Thermal magnetization of the spin-½ anisotropic XY antiferromagnet in a field on the diamond chain at T = 10

The infinite diamond chain has sites A, B and C in each cell (x). The bonds are A–B, A–B(−1), A–C, A–C(−1) and their translates, where a bare letter means cell 0. Each site has Pauli matrices X, Y, Z, and H is the sum of 2 XᵢXⱼ + YᵢYⱼ over bonds and −3 Zᵢ over sites. Bound ⟨Z₁⟩, where spin 1 is on A, in any equilibrium state at temperature T = 10 that has all of H's symmetries.

Bounds are rounded outwards (lower ones down, upper ones up), unless marked "about". Gaps come from the printed numbers.

In equilibrium no local operator a can lower the free energy, which gives the energy–entropy balance ⟨a†[H,a]⟩/T ≥ ⟨a†a⟩ ln(⟨a†a⟩/⟨aa†⟩). The right side is convex, and so at least its tangent (1 + t)⟨a†a⟩ − c⟨aa†⟩ whenever c ≥ eᵗ.

Number the nearby sites 2 = B, 3 = B(−1), 4 = C, 5 = C(−1), 6 = A(1). Then [H, X₁] = −2iZ₁Y₂ − 2iZ₁Y₃ − 2iZ₁Y₄ − 2iZ₁Y₅ − 6iY₁ and [H, Z₁] = −4iY₁X₂ + 2iX₁Y₂ − 4iY₁X₃ + 2iX₁Y₃ − 4iY₁X₄ + 2iX₁Y₄ − 4iY₁X₅ + 2iX₁Y₅, and so on. Symmetry, with complex conjugation, reduces the averages needed below to m₁ = ⟨Z₁⟩, m₂ = ⟨X₁X₂⟩, m₃ = ⟨Y₁Y₂⟩, m₄ = ⟨Z₁Z₂⟩, m₅ = ⟨Y₁Y₆⟩, m₆ = ⟨X₁X₆⟩, m₇ = ⟨Y₂Y₃⟩, m₈ = ⟨Y₂Y₄⟩, m₉ = ⟨Y₂Y₅⟩, m₁₀ = ⟨X₂X₃⟩, m₁₁ = ⟨X₂X₄⟩, m₁₂ = ⟨X₂X₅⟩ and m₁₃ = ⟨Z₂⟩. Each inequality is scaled to whole numbers.

For a lower bound:
a = X₁X₂ + Y₁Y₂ − Z₁Z₂ has ⟨a†a⟩ = 3 + 2m₂ + 2m₃ − 2m₄, ⟨aa†⟩ = 3 + 2m₂ + 2m₃ − 2m₄ and ⟨a†[H,a]⟩ = −32m₂ − 16m₃ − 4m₅ − 8m₆ − 4m₇ − 4m₈ − 4m₉ − 8m₁₀ − 8m₁₁ − 8m₁₂, and with t = 0, c = 1 gives −8m₂ − 4m₃ − m₅ − 2m₆ − m₇ − m₈ − m₉ − 2m₁₀ − 2m₁₁ − 2m₁₂ ≥ 0.
a = X₁ + iY₁ has ⟨a†a⟩ = 2 − 2m₁, ⟨aa†⟩ = 2 + 2m₁ and ⟨a†[H,a]⟩ = −12 + 12m₁ − 16m₂ − 8m₃, and with t = −1/8, c = 23/26 gives −307 + 1227m₁ − 416m₂ − 208m₃ ≥ 0.
a = −iY₂ + X₁Z₂ has ⟨a†a⟩ = 2 − 2m₂, ⟨aa†⟩ = 2 + 2m₂ and ⟨a†[H,a]⟩ = 8 + 6m₁ − 16m₂ − 8m₃ + 8m₆ + 6m₁₃, and with t = 1, c = 11/4 gives 23 + 6m₁ + 79m₂ − 8m₃ + 8m₆ + 6m₁₃ ≥ 0.
a = Z₂ − iX₁Y₂ + iY₁X₂ − Z₁ has ⟨a†a⟩ = 4 − 4m₂ − 4m₃ − 4m₄, ⟨aa†⟩ = 4 + 4m₂ + 4m₃ − 4m₄ and ⟨a†[H,a]⟩ = 24 − 56m₂ − 40m₃ − 24m₄ + 4m₅ + 8m₆ + 4m₇ + 4m₈ + 4m₉ + 8m₁₀ + 8m₁₁ + 8m₁₂, and with t = 1, c = 11/4 gives 27 + 67m₂ + 75m₃ − 27m₄ + 2m₅ + 4m₆ + 2m₇ + 2m₈ + 2m₉ + 4m₁₀ + 4m₁₁ + 4m₁₂ ≥ 0.
a = −iY₂ + X₁Z₂ + iY₁ − Z₁X₂ has ⟨a†a⟩ = 4 − 4m₂ − 4m₃ − 4m₄, ⟨aa†⟩ = 4 + 4m₂ − 4m₃ + 4m₄ and ⟨a†[H,a]⟩ = 16 − 48m₂ − 32m₃ − 16m₄ + 4m₅ + 8m₆ + 4m₇ + 4m₈ + 4m₉ + 8m₁₀ + 8m₁₁ + 8m₁₂, and with t = 1, c = 11/4 gives 23 + 71m₂ − 31m₃ + 87m₄ + 2m₅ + 4m₆ + 2m₇ + 2m₈ + 2m₉ + 4m₁₀ + 4m₁₁ + 4m₁₂ ≥ 0.
Added with weights 41, 4, 7, 16, 5, these make −520 + 4950m₁ − 12m₂ − 7m₃ + 3m₄ + m₅ + 58m₆ + m₇ + m₈ + m₉ + 2m₁₀ + 2m₁₁ + 2m₁₂ + 42m₁₃ ≥ 0. As no m exceeds 1 in size, m₁ ≥ 194/2475, about 0.078.

For an upper bound:
a = X₁ − iY₁ has ⟨a†a⟩ = 2 + 2m₁, ⟨aa†⟩ = 2 − 2m₁ and ⟨a†[H,a]⟩ = 12 + 12m₁ − 16m₂ − 8m₃, and with t = 3/2, c = 9/2 gives 13 − 32m₁ − 4m₂ − 2m₃ ≥ 0.
As no m exceeds 1 in size, m₁ ≤ 19/32, about 0.594.

Imposing this for every a on k connected sites, at 12 equally spaced t up to ±1.1, with stationarity and positive density matrices on k + 1 sites, is a semidefinite program. Gaps are relative to a 14-site cluster's uncertified 0.27.
k | shapes of k sites | unknown averages | m₁ ≥ | m₁ ≤ | gap | time
1 | 2 | 5 | −0.173 | 0.510 | 253% | 0.1 s
2 | 1 | 37 | 0.161 | 0.366 | 76% | 0.1 s
3 | 4 | 143 | 0.202 | 0.337 | 50% | 8 s

At k = 3, the range is [−1.000, 1.000] without the balance inequalities, [0.201, 0.570] with only the negative t, [0.173, 0.338] with only the positive t, and [0.197, 0.339] with four t up to ±0.9. Leaving out stationarity gives [0.191, 0.346]. At other temperatures, with the t spaced to suit, it is [0.069, 0.080] at T = 40, [0.125, 0.166] at T = 20, [0.238, 0.586] at T = 5 and [0.185, 0.759] at T = 5/2.